Weighted Anderson clusters for a spin-½ Heisenberg strip with four sites, one triangle and one square per cell

Each cell n ∈ ℤ has spins aₙ, bₙ, cₙ and dₙ of length ½ (ħ = 1), and

H = Σₙ [−aₙ·bₙ − aₙ·cₙ − aₙ·dₙ − bₙ·aₙ₊₁ − cₙ·aₙ₊₁ − cₙ·bₙ₊₁ + 0.5 dₙ·cₙ₊₁].

Bound the ground-state energy per cell, e, by sharing each coupling among its copies in a finite cluster, equally and then optimally.

Gaps come from the printed, rounded bounds.

If the translates of K add up to H, then e is at least K's lowest level. All bounds are verified and rounded outwards. On the consecutive sites a₁, b₁, c₁, d₁, a₂, b₂, c₂ (written a₁…c₂), equal shares give

K = −(1/2) (a₁·b₁ + a₂·b₂ + a₁·c₁ + a₂·c₂) − a₁·d₁ − b₁·a₂ − c₁·a₂ − c₁·b₂ + (1/2) d₁·c₂.

The sectors of K begin at −1.002 for total spin ½ (14 multiplets), −1.274 for 3/2 (14), −1.623 for 5/2 (6) and −1.375 for 7/2 (1). So e ≥ −1.623.

The lowest multiplet has ⟨a₁·b₁⟩ = 0.221 and ⟨a₂·b₂⟩ = 0.247; ⟨a₁·c₁⟩ = 0.22 and ⟨a₂·c₂⟩ = 0.05. To first order, moving part of a negative coupling to a copy with a lower mean raises the level. Optimizing and rounding gives

K = −1.5 a₁·b₁ + 0.5 a₂·b₂ − a₂·c₂ − a₁·d₁ − b₁·a₂ − c₁·a₂ − c₁·b₂ + 0.5 d₁·c₂.

The sectors of K begin at −1.489 for total spin ½, −1.557 for 3/2, −1.566 for 5/2 and −1.375 for 7/2. The lowest is a root of 512λ³ + 832λ² − 40λ − 137. So e ≥ −1.566. This cluster's −1.565 in the table below uses the shares before rounding.

Matrix-product states of bond dimension χ give e ≤ −1.390 (χ = 2), −1.399 (χ = 4), −1.414 (χ = 8), −1.427 (χ = 16), −1.444 (χ = 32) and −1.445 (χ = 48). For 11 of the 28 clusters tried, picked by their results, the table has the lower bound with equal shares, that level's total spin, and the bound with optimized shares. A gap is the distance to −1.445 as a fraction of |e| ≈ 1.445.

cluster | spins | states | equal shares | total spin | gap | optimized | gap | time
a₁…c₂ | 7 | 128 | −1.623 | 5/2 | 12% | −1.565 | 8.3% | 0.06 s
d₁…c₃ | 8 | 256 | −1.559 | 2 | 7.9% | −1.522 | 5.3% | 0.06 s
a₁…a₃ | 9 | 512 | −1.619 | 7/2 | 12% | −1.530 | 5.9% | 0.2 s
b₁…b₃ | 9 | 512 | −1.713 | 7/2 | 19% | −1.703 | 18% | 0.1 s
c₁…c₃ | 9 | 512 | −1.559 | 5/2 | 7.9% | −1.522 | 5.3% | 0.1 s
d₁…d₃ | 9 | 512 | −1.595 | 5/2 | 10% | −1.522 | 5.3% | 0.09 s
a₁…b₃ | 10 | 1024 | −1.593 | 4 | 10% | −1.503 | 4.0% | 0.7 s
a₁…c₃ | 11 | 2048 | −1.528 | 7/2 | 5.7% | −1.486 | 2.8% | 0.4 s
d₁…c₄ | 12 | 4096 | −1.511 | 3 | 4.6% | −1.485 | 2.8% | 0.4 s
c₁…c₄ | 13 | 8192 | −1.516 | 7/2 | 4.9% | −1.484 | 2.7% | 3 s
a₁…b₄ | 14 | 16384 | −1.529 | 5 | 5.8% | −1.474 | 2.0% | 16 s

So −1.474 ≤ e ≤ −1.445. The lower bound comes from the row a₁…b₄, whose shares are listed below. Optimized, a₁…b₃ already beats the −1.511 of twelve spins with equal shares. On a₁…c₃ optimizing gains 0.042. With the rest kept equal, reweighting aₙ·bₙ, aₙ·cₙ, aₙ·dₙ, bₙ·aₙ₊₁, cₙ·aₙ₊₁ and cₙ·bₙ₊₁ alone recovers 78% of the unrounded gain; dₙ·cₙ₊₁ alone, 32% (separate gains need not add up).

On a₁…b₄, the rounded shares below, listed from left to right, prove e ≥ −1.474. At the optimum, some state of the lowest level gives all copies of a term one mean. The means are uncertified.

term | copies' means at equal shares | new shares | common mean at the optimum | trial state
aₙ·bₙ | 0.23, 0.24, 0.25, 0.25 | −1.03, −0.36, 0.26, 0.13 | 0.239 | 0.240
aₙ·cₙ | 0.22, 0.17, 0.20 | −0.06, −0.64, −0.3 | 0.193 | 0.174
aₙ·dₙ | 0.12, 0.11, 0.25 | −0.53, −0.47, 0 | 0.172 | 0.187
bₙ·aₙ₊₁ | 0.24, 0.23, 0.24 | −0.58, −0.23, −0.19 | 0.222 | 0.221
cₙ·aₙ₊₁ | 0.24, 0.22, 0.23 | 0.03, −0.58, −0.45 | 0.234 | 0.241
cₙ·bₙ₊₁ | 0.24, 0.23, 0.24 | −0.18, −0.49, −0.33 | 0.245 | 0.239
dₙ·cₙ₊₁ | −0.46, −0.45 | 0.28, 0.22 | −0.339 | −0.286

Periodic rings have the uncertified energies per cell −1.3750 for 2 cells (above [−1.474, −1.445]), −1.3750 for 3 (above) and −1.4038 for 4 (above).

With coupling J on dₙ·cₙ₊₁, the cluster a₁…c₂ has these rounded best shares. The upper bounds use χ ≤ 16.

J | equal-share bound | shares of aₙ·bₙ | aₙ·cₙ | e ≥ | e ≤
0.25 | −1.460 | −1, 0 | 0, −1 | −1.4375 | −1.437499
0.75 | −1.793 | −1.4, 0.4 | 0.2, −1.2 | −1.723 | −1.530
1 | −1.967 | −1.2, 0.2 | 0.2, −1.2 | −1.875 | −1.660
1.5 | −2.323 | −1.25, 0.25 | 0.25, −1.25 | −2.213 | −1.954